Lower bounds from smaller clusters, for a biexciton with hole masses 1.5 and 1 and electron masses 5 and 1 in a plane

Four point charges move in a continuous plane, with H = Σ pᵢ²/2mᵢ + Σᵢ<ⱼ qᵢqⱼ/rᵢⱼ and ħ = 1. Particles 1 to 4 have charges −1, +1, +1, −1 and masses 5, 1.5, 1, 1. E is the bottom of the spectrum, at zero total momentum. Labels such as 12 name groups of particles. Bound E by splitting H.

Bounds are rounded outwards (lower ones down, upper ones up). Gaps, and percentages of them, come from the printed numbers.

If H is split into pieces, E is at least the sum of their ground energies. An attraction −g/r with kinetic energy νk²/2, where the momentum k is conjugate to the separation, has the ground energy −2g²/ν. An isolated pair has ν = 1/mᵢ + 1/mⱼ:
attracting pairs | g | ν | energy alone
12 | 1 | 13/15 | −30/13
13 | 1 | 1.2 | −5/3
24 | 1 | 5/3 | −1.2
34 | 1 | 2 | −1

Drop the repulsions (14, 23) and divide each particle's kinetic energy equally among its attractions. Rounded down, the pairs get ν₁₂ = 13/30; ν₁₃ = 0.6; ν₂₄ = 5/6; ν₃₄ = 1, so E ≥ −2[1/(13/30) + 1/0.6 + 1/(5/6) + 1/1] ≥ −12.349. Better, particle 1 gives 0.62 to 12 and 0.38 to 13; 2 gives 0.89 to 12 and 0.11 to 24; 3 gives 0.64 to 13 and 0.36 to 34; 4 gives 0.64 to 24 and 0.36 to 34. Then ν₁₂ = 0.7173; ν₁₃ = 0.716; ν₂₄ = 0.7133; ν₃₄ = 0.72, and E ≥ −2[1/0.7173 + 1/0.716 + 1/0.7133 + 1/0.72] ≥ −11.164.

At zero total momentum p₁ can be eliminated, and any combination Σcₙpₙ with cⱼ − cᵢ = 1 (and c₁ = 0) is conjugate to the separation of i and j. A semidefinite program picks
k₁₂ = p₂ + 0.21p₃ + 0.42p₄, ν₁₂ = 0.753
k₁₃ = 0.14p₂ + p₃ + 0.33p₄, ν₁₃ = 0.932
k₂₄ = −0.28p₂ + 0.14p₃ + 0.72p₄, ν₂₄ = 1.086
k₃₄ = 0.09p₂ − 0.42p₃ + 0.58p₄, ν₃₄ = 1.177
To three decimals, Σνk² is 0.866p₂² + 1.194p₃² + 1.193p₄² + 0.403p₂·p₃ + 0.404p₂·p₄ + 0.393p₃·p₄, and twice the kinetic energy is 0.867p₂² + 1.2p₃² + 1.2p₄² + 0.4p₂·p₃ + 0.4p₂·p₄ + 0.4p₃·p₄. Unrounded, the latter minus the former is positive semidefinite. So E ≥ −2[1/0.753 + 1/0.932 + 1/1.086 + 1/1.177] ≥ −8.343.

A triple can also keep part of a repulsion. Each takes a positive part of the kinetic form, which fixes its three ν (rounded here, with their shares of the isolated values; the rest of each is spent in triples that lack that pair). Its energy is at least inf (hφ)/φ for its Hamiltonian h and any φ > 0 (Barta). Here log φ is a polynomial of 255 terms in compactified distances, and Bernstein expansions verify the infimum. With optimized shares:
123: potential −0.58/r₁₂ − 0.71/r₁₃ + 0.77/r₂₃, with ν₁₂ = 0.4681 (54%), ν₁₃ = 0.6833 (57%), ν₂₃ = 0.4711 (28%). Its pair 13 alone would have −1.475, and the triple is above −1.5164.
124: potential −0.42/r₁₂ − 0.79/r₂₄ + 0.64/r₁₄, with ν₁₂ = 0.3859 (45%), ν₂₄ = 1.0615 (64%), ν₁₄ = 0.3008 (25%). Its pair 24 alone would have −1.176, and the triple is above −1.2015.
134: potential −0.29/r₁₃ − 0.64/r₃₄ + 0.36/r₁₄, with ν₁₃ = 0.4355 (36%), ν₃₄ = 1.0896 (54%), ν₁₄ = 0.2012 (17%). Its pair 34 alone would have −0.7518, and the triple is above −0.8058.
234: potential −0.21/r₂₄ − 0.36/r₃₄ + 0.23/r₂₃, with ν₂₄ = 0.3727 (22%), ν₃₄ = 0.6243 (31%), ν₂₃ = 0.0695 (4.2%). Its pair 34 alone would have −0.4152, and the triple is above −0.5006, by a smaller φ of 71 terms.
So E ≥ −1.5164 − 1.2015 − 0.8058 − 0.5006 ≥ −4.025.

From above, 200 correlated Gaussians give E ≤ −3.449, in ball arithmetic. Relative to that energy:
pieces | E ≥ | gap | seconds
pairs, equal shares | −12.349 | 258% | –
pairs, tuned shares | −11.164 | 224% | –
pairs, mixed momenta | −8.343 | 142% | 0.02
triples | −4.025 | 17% | 310
Thus −4.025 ≤ E ≤ −3.449, from the row for triples. Triples close 88% of the gap that pairs leave.

The rest is uncertified. The triples' own trial energies add up to −3.923, so up to about 18% of their gap comes from bounding them, and the rest from the splitting. With the repulsions dropped, the best triples would give about −7.98. In the Gaussian state the repulsion is 1.19 (14) and 1.24 (23), or 50% of the pairs' gap of 4.894. Each triple's mean in that state exceeds its bound. The last column is the loss, relative to |E|, of the best splitting without that triple and its copies.
triple | mean | excess, over all copies | loss without it
123 | −1.3606 | 0.1558 | 19%
124 | −1.0516 | 0.1499 | 18%
134 | −0.6805 | 0.1253 | 7.7%
234 | −0.3566 | 0.1440 | 5.7%

The relaxations' optimal ⟨1/r⟩, beside the Gaussian state's:
pairs | coupling | pairs' optimum | triples' optimum | Gaussians
12 | −1 | 5.31 | 3.6 | 3.99
13 | −1 | 4.29 | 2.4 | 1.93
14 | +1 | dropped | 1.1 | 1.19
23 | +1 | dropped | 1.0 | 1.24
24 | −1 | 3.68 | 2.0 | 1.55
34 | −1 | 3.40 | 2.0 | 1.87